The vertical singlet–triplet gap of phosphaethyne, by partitioning

Phosphaethyne, HCP, is linear, in the order H–C–P along z. It has C–H = 1.08 Å and C–P = 1.54 Å. Ĥ is the Coulomb Hamiltonian of 10 electrons (12 more are frozen) in 9 orbitals: 5σ² 6σ² 7σ² 2π⁴ of Hartree–Fock (RHF) in cc-pVDZ, and the 4 virtual combinations closest to the STO-3G space. Its rounded integrals define a finite-basis problem, not the continuum one. Energies are in mEh, with totals counted from E(RHF) = −379.127 Eh. The Fock levels are 5σ −966 (52% on C), 6σ −725 (48% on C), 7σ −489 (79% on P), 2π −380 (51% on C), 3π 210 (51% on P), 8σ 475 (40% on C) and 9σ 814 (43% on C). Percentages are uncertified weights of orbitals on atoms and, below, of vectors in excitations i → a of the RHF determinant (only the largest are listed). The active orbitals are then relaxed to minimize the mean energy of the two states below (CASSCF), and keep their names.

Bound G = E(triplet) − E(singlet) between the lowest states of each spin in these orbitals (labels in C₂v), from growing sets of perturbatively selected configurations. Bounds are rounded outwards. Widths are taken from the printed bounds; other table entries, intermediate steps and diagnostics use unrounded values.

As an exception, the bounds on G come from the printed bounds on the two energies. The Ritz bound U is rounded up.

Each set starts from the heaviest configuration in its spin's lowest state, as found by an untimed diagonalization. The kept configurations give a Ritz bound U, with residual r. Replacing Ĥ's block among the others by anything smaller gives a lower bound, as a small Schur complement. Two choices are a flat floor q, and a scaled diagonal U + κ(D − U), with D each configuration's mean energy. The best q and κ are found from that whole block, and proved by Cholesky factorizations. For small r, the scaled bound is usually about U − e₂/κ, where e₂ = Σr²/(D − U) is the second-order correction.

The singlet (1436 ¹A₁ states) starts from RHF's occupations. Its largest second-order terms are 112 (2π² → 3π²), 14.2 (7σ 2π → 3π 9σ) and 12.9 (5σ 2π → 3π 8σ). With a residual norm of 418.51 and q = 110, the flat bound is 56.78 − √(53.22² + 418.51²) ≈ −366.
kept | ms | U | ‖r‖ | q | flat bound | e₂ | κ | scaled bound | state that limits κ
1 | 650 | 3.6 | 419 | 110 | −365.1 | 199 | 0.25 | −303.8 | 91% 2π → 3π
7 | 620 | −62.9 | 313 | 111 | −302.1 | 62.9 | 0.35 | −204.4 | 89% 2π → 3π
25 | 600 | −92.0 | 243 | 114 | −267.3 | 30.7 | 0.39 | −166.2 | 89% 2π → 3π
100 | 570 | −117.5 | 126 | 580 | −145.7 | 6.78 | 0.61 | −130.2 | 13% 7σ → 8σ
262 | 600 | −122.1 | 73.7 | 605 | −131.1 | 1.99 | 0.65 | −125.5 | 62% 2π³ → 3π³
647 | 1100 | −124.01 | 25.4 | 925 | −124.70 | 0.202 | 0.73 | −124.31 | 46% 7σ² 2π → 3π 8σ²
With 262 kept, the scaled bound is 1.3 under the uncertified −124.220, and the flat one 6.9. Plain U − e₂ is no bound: with 25 kept it gives −122.7, above that −124.220.

The triplet (1880 ³A₁ states) starts from 2π → 3π. Left outside is a state that is 93% 2π → 3π, too low for a useful κ. With a residual norm of 323.36 and q = 38, the flat bound is 77.61 − √(39.61² + 323.36²) ≈ −248.2.
kept | ms | U | ‖r‖ | q | flat bound | e₂ | κ | scaled bound | state that limits κ
1 | 680 | 117.3 | 323 | 38 | −248.2 | – | – | – | 93% 2π → 3π
12 | 1300 | 80.3 | 289 | 231 | −153.5 | 59.5 | 0.38 | −55.2 | 91% 2π² → 3π²
31 | 1300 | 60.8 | 258 | 234 | −126.9 | 41.1 | 0.42 | −25.8 | 91% 2π² → 3π²
114 | 1200 | 35.7 | 174 | 238 | −168.5 | 16.8 | 0.46 | −1.3 | 91% 2π² → 3π²
331 | 1200 | 19.2 | 83.2 | 875 | 10.1 | 2.80 | 0.65 | 14.5 | 10% 6σ 7σ → 8σ 9σ
854 | 2400 | 16.48 | 30.2 | 897 | 15.36 | 0.311 | 0.69 | 16.00 | 13% 6σ 7σ → 8σ 9σ
With 331 kept, the scaled bound is 1.6 under the uncertified 16.136, and the flat one 6.0. Plain U − e₂ is no bound: with 12 kept it gives 20.8, above that 16.136. Ignoring the signs outside the kept 331, as Gershgorin's discs do, would cut κ from 0.65 to −0.42.

Factorizations show that no other symmetry of either spin in this space falls below its bound. Row by row, with the better lower bound, G lies in [−251.8, 421.1], [7.7, 284.7], [66.2, 227.0], [116.2, 165.9], [136.6, 144.7] and [140.01, 140.79]. The last is [3.809, 3.832] eV, with a width of 0.56% of the uncertified |G| = 140.4 mEh. In this space the singlet is lower, as row 2 is the first to show.

Varying C–P, with new orbitals and about 45% kept:
C–P | singlet | energy | triplet | energy | G
1.30 Å | ¹A₁, 92% RHF's occupations | [−1.59, −1.40] | ³A₁, 94% 2π → 3π | [210.09, 210.53] | [211.49, 212.12]
1.54 Å | ¹A₁, 89% RHF's occupations | [−124.31, −124.01] | ³A₁, 92% 2π → 3π | [16.00, 16.48] | [140.01, 140.79]
1.80 Å | ¹A₁, 82% RHF's occupations | [−92.78, −92.25] | ³A₁, 87% 2π → 3π | [−11.16, −10.29] | [81.09, 82.49]
2.10 Å | ¹A₁, 67% RHF's occupations | [−14.6, −13.3] | ³A₁, 77% 2π → 3π | [24.0, 25.5] | [37.3, 40.1]
2.50 Å | ¹A₁, 31% RHF's occupations | [65.2, 67.1] | ³A₁, 46% 2π → 3π | [78.2, 79.7] | [11.1, 14.5]

So G falls at each step from 1.30 Å to 2.50 Å.